Hydrogen in a hard sphere with a field gradient

In atomic units and without spin, H = ½p² − 1/r − 0.01(2z² − x² − y²) in the continuum ball r < 6, with ψ = 0 at its wall. Enclose E, the lowest level with L_z = 0 and even parity in z. Levels are counted within that sector.

Bounds are rounded outwards (lower ones and floors down, upper ones up). Gaps come from the printed numbers.

Split off U = −0.01(2z² − x² − y²), which is at least −0.72 in the ball. The rest separates, and local energies bound its first levels:
level | orbital | at least | with U = −0.72
1 | 1s | −0.4993 | −1.2193
2 | 2s | 0.0127 | −0.7073
3 | 3d | 0.1803 | −0.5397
4 | 3s | 0.6317 | −0.0883

Try f = (6 − r)Y(0, 0), where Y(ℓ, m) are normalized spherical harmonics with Condon–Shortley signs.
  (2z² − x² − y²)Y(0, 0) = r²[(2√5/5)Y(2, 0)], and ⟨r²⟩ = 72/7.
With ⟨½p²⟩ = 5/36 and ⟨1/r⟩ = 5/12, E ≤ 5/36 − 5/12 ≤ −0.2777, and the variance is 0.09722. Temple's bound E ≥ ⟨H⟩ − variance/(ρ − ⟨H⟩) needs a floor ρ under level 2 but above ⟨H⟩, and −0.7073 is too low.

To raise it, replace U by sU − 0.72(1 − s), so that every level rises with s. A floor ρ for one level then stays valid at larger s. There, each negative root of (H − ρ)v = μ(H − ρ)²v in a basis gives a floor ρ + 1/μ for one of the levels below (Lehmann). With 56 polynomials, and each s chosen beforehand from their Ritz values:
s | floor used | new floors, from level 1 | seconds, given the matrices
0.65 | −0.0883 for level 4 | −0.7523, −0.2840, −0.0988 | 0.003
0.95 | −0.0988 for level 3 | −0.5376, −0.1160 | 0.003
With ρ = −0.1160 as the floor for level 2, the single function f gives about −0.27778 − 0.09722/0.1618, so E ≥ −0.88. Three orthogonal functions, each normalized, do better:
function | row of H | row of H² | coefficient
(6 − r)Y(0, 0) | −0.2778, −0.1111, 0 | 0.1744, −0.0069, −0.0360 | 10
r²(6 − r)Y(2, 0) | −0.1111, 0.1453, 0.2034 | −0.0069, 0.1766, 0.5333 | 4
r²(6 − r)(r − 21/5)Y(2, 0) | 0, 0.2034, 0.9402 | −0.0360, 0.5333, 2.2536 | −1
That mixture has ⟨H⟩ ≈ −35.0302/117 ≈ −0.2994, ⟨H²⟩ ≈ 18.4208/117 ≈ 0.1574 and variance 0.0678, so −0.67 ≤ E ≤ −0.29.

Lehmann's lower bound is Temple's for the best mixture. Here it and Ritz's upper bound use polynomials in r, x, y and z that vanish at the wall, and Δ ≈ 0.413 is the distance to level 2.
degree | functions | Lehmann from −0.1160 | Ritz | gap/Δ | seconds, given the matrices
1 | 1 | −0.88 | −0.27 | 1.5 | 0.003
2 | 2 | −0.77 | −0.39 | 0.92 | 0.003
3 | 4 | −0.70 | −0.47 | 0.56 | 0.003
4 | 6 | −0.571 | −0.497 | 0.18 | 0.004
5 | 9 | −0.512 | −0.501 | 0.027 | 0.004
7 | 16 | −0.501912 | −0.501862 | 1.2e-4 | 0.003
9 | 25 | −0.50186396 | −0.50186383 | 3.1e-7 | 0.003
The first floor, −0.7073, is below E itself.

The best function has ⟨2z² − x² − y²⟩ ≈ 0.587 (f has 0), and its largest weights are 0.9954 on Y(0, 0), 0.0045 on Y(2, 0), 5.1e-5 on Y(4, 0) and 4.0e-7 on Y(6, 0) (uncertified).

Scaling the applied field:
factor | steps in s | level 2's floor before | after | lower | upper
0.1 | 1 | −0.0593 | 0.0117 | −0.499300 | −0.499299
0.3 | 1 | −0.2033 | −0.0463 | −0.499480 | −0.499479
0.7 | 2 | −0.4913 | −0.0391 | −0.500459 | −0.500458
1 | 2 | −0.7073 | −0.1160 | −0.501864 | −0.501863
1.3 | 4 | −0.9233 | −0.1494 | −0.504084 | −0.504082